Width of the third band of the optical superlattice 0.8 cos 2x − cos 6x

An atom on the infinite line has H = −d²/dx² + V with V = 0.8 cos 2x − cos 6x, of period π, in recoil units. Bound the width of band 3, counting the lowest as 1.

Bounds are rounded outwards (lower ones down, upper ones up). Percentages, and bounds on the width for this V, come from the printed numbers.

V is even, so by Floquet theory gap n lies between the levels aₙ and bₙ that grow out of cos nx and sin nx. Band 3 runs from max(a₂, b₂) to min(a₃, b₃), and bounding all four as below shows that these are a₂ and a₃. Subdividing the period proves V ≥ v = −1.43, against −1.8 from the amplitudes alone.

a₂ is the second level among 1, cos 2x, cos 4x, …, where
V × 1 = 0.8 cos 2x − cos 6x
V cos 2x = 0.4 − 0.1 cos 4x − 0.5 cos 8x
V cos 4x = −0.1 cos 2x + 0.4 cos 6x − 0.5 cos 10x
Twice the mean of f(H − E)g, for f and g up to cos 4x, is the matrix

  [−2E, 0.8, 0]
  [0.8, 4 − E, −0.1]
  [0, −0.1, 16 − E]

At E = 4.078 its pivots in Gaussian elimination (exact in sign) are −8.16, 0.000470 and −9.36. As two are negative, min–max gives a₂ < 4.078. On the omitted waves H − E ≥ q² + v − E, where q ≥ 6 is the wave number. So the Schur complement is at least the matrix minus Σ uuᵀ/(q² + v − E), with u each wave's column of couplings. For the lower bound take E = 4.073:

omitted | u | denominator
cos 6x | (−1, 0, 0.4) | 36 − 1.43 − 4.073 = 30.497
cos 8x | (0, −0.5, 0) | 64 − 1.43 − 4.073 = 58.497
cos 10x | (0, 0, −0.5) | 100 − 1.43 − 4.073 = 94.497

The entries that change are
(1, 1): −8.146 − 1/30.497 ≈ −8.178790
(1, 3): 0 + 0.4/30.497 ≈ 0.013116
(2, 2): −0.073 − 0.25/58.497 ≈ −0.077274
(3, 3): 11.927 − 0.16/30.497 − 0.25/94.497 ≈ 11.919108

The pivots become −8.18, 0.000977 and 1.95. As only one is negative, a₂ ≥ 4.073.

a₃ is the second level among cos x, cos 3x, cos 5x, …, where
V cos x = 0.4 cos x + 0.4 cos 3x − 0.5 cos 5x − 0.5 cos 7x
V cos 3x = 0.4 cos x − 0.5 cos 3x + 0.4 cos 5x − 0.5 cos 9x
V cos 5x = −0.5 cos x + 0.4 cos 3x + 0.4 cos 7x − 0.5 cos 11x
Up to cos 5x the matrix is

  [1.4 − E, 0.4, −0.5]
  [0.4, 8.5 − E, 0.4]
  [−0.5, 0.4, 25 − E]

At E = 8.515 its pivots are −7.12, 0.00749 and −1.95. As two are negative, a₃ < 8.515. For the lower bound take E = 8.51:

omitted | u | denominator
cos 7x | (−0.5, 0, 0.4) | 49 − 1.43 − 8.51 = 39.06
cos 9x | (0, −0.5, 0) | 81 − 1.43 − 8.51 = 71.06
cos 11x | (0, 0, −0.5) | 121 − 1.43 − 8.51 = 111.06

The entries that change are
(1, 1): −7.11 − 0.25/39.06 ≈ −7.116400
(1, 3): −0.5 + 0.2/39.06 ≈ −0.494880
(2, 2): −0.01 − 0.25/71.06 ≈ −0.013518
(3, 3): 16.49 − 0.16/39.06 − 0.25/111.06 ≈ 16.483653

The pivots become −7.12, 0.00897 and 1.07. As only one is negative, a₃ ≥ 8.51.

So 4.432 ≤ a₃ − a₂ ≤ 4.442. With other numbers of waves in each sector:

waves | a₂ | a₃ | uncertainty/width | time
2 | [4.0730, 4.0785] | [8.509, 8.523] | 0.44% | 2 ms
3 | [4.0731, 4.0777] | [8.5105, 8.5142] | 0.19% | 2 ms
4 | [4.0731, 4.0774] | [8.5105, 8.5141] | 0.18% | 2 ms
5 | [4.07328885, 4.07328897] | [8.5106515, 8.5106534] | 4.6×10⁻⁵% | 2 ms

The width therefore lies in [4.43736253, 4.43736455], about 89% of the free value 9 − 4.

A band's Wannier function is centred on x = 0 if its two edges have the same parity, and on π/2 otherwise (Kohn, Zak). Certified with up to 24 waves, and rounded outwards:

band | bottom | top | centre
1 | a₀ ≥ −0.0922 | b₁ ≤ 0.5673 | π/2
2 | a₁ ≥ 1.3609 | b₂ ≤ 3.9287 | π/2
3 | a₂ ≥ 4.0732 | a₃ ≤ 8.5107 | 0
4 | b₃ ≥ 9.5029 | a₄ ≤ 15.9899 | π/2
5 | b₄ ≥ 16.0561 | a₅ ≤ 25.0103 | π/2

Changing one amplitude:

amplitude of cos 6x | width of band 3
1 | [4.50, 4.51]
0 | [4.94, 4.95]
−0.5 | [4.68, 4.69]
−1 | [4.43, 4.44]
−2 | [3.97, 3.98]
−3 | [3.54, 3.55]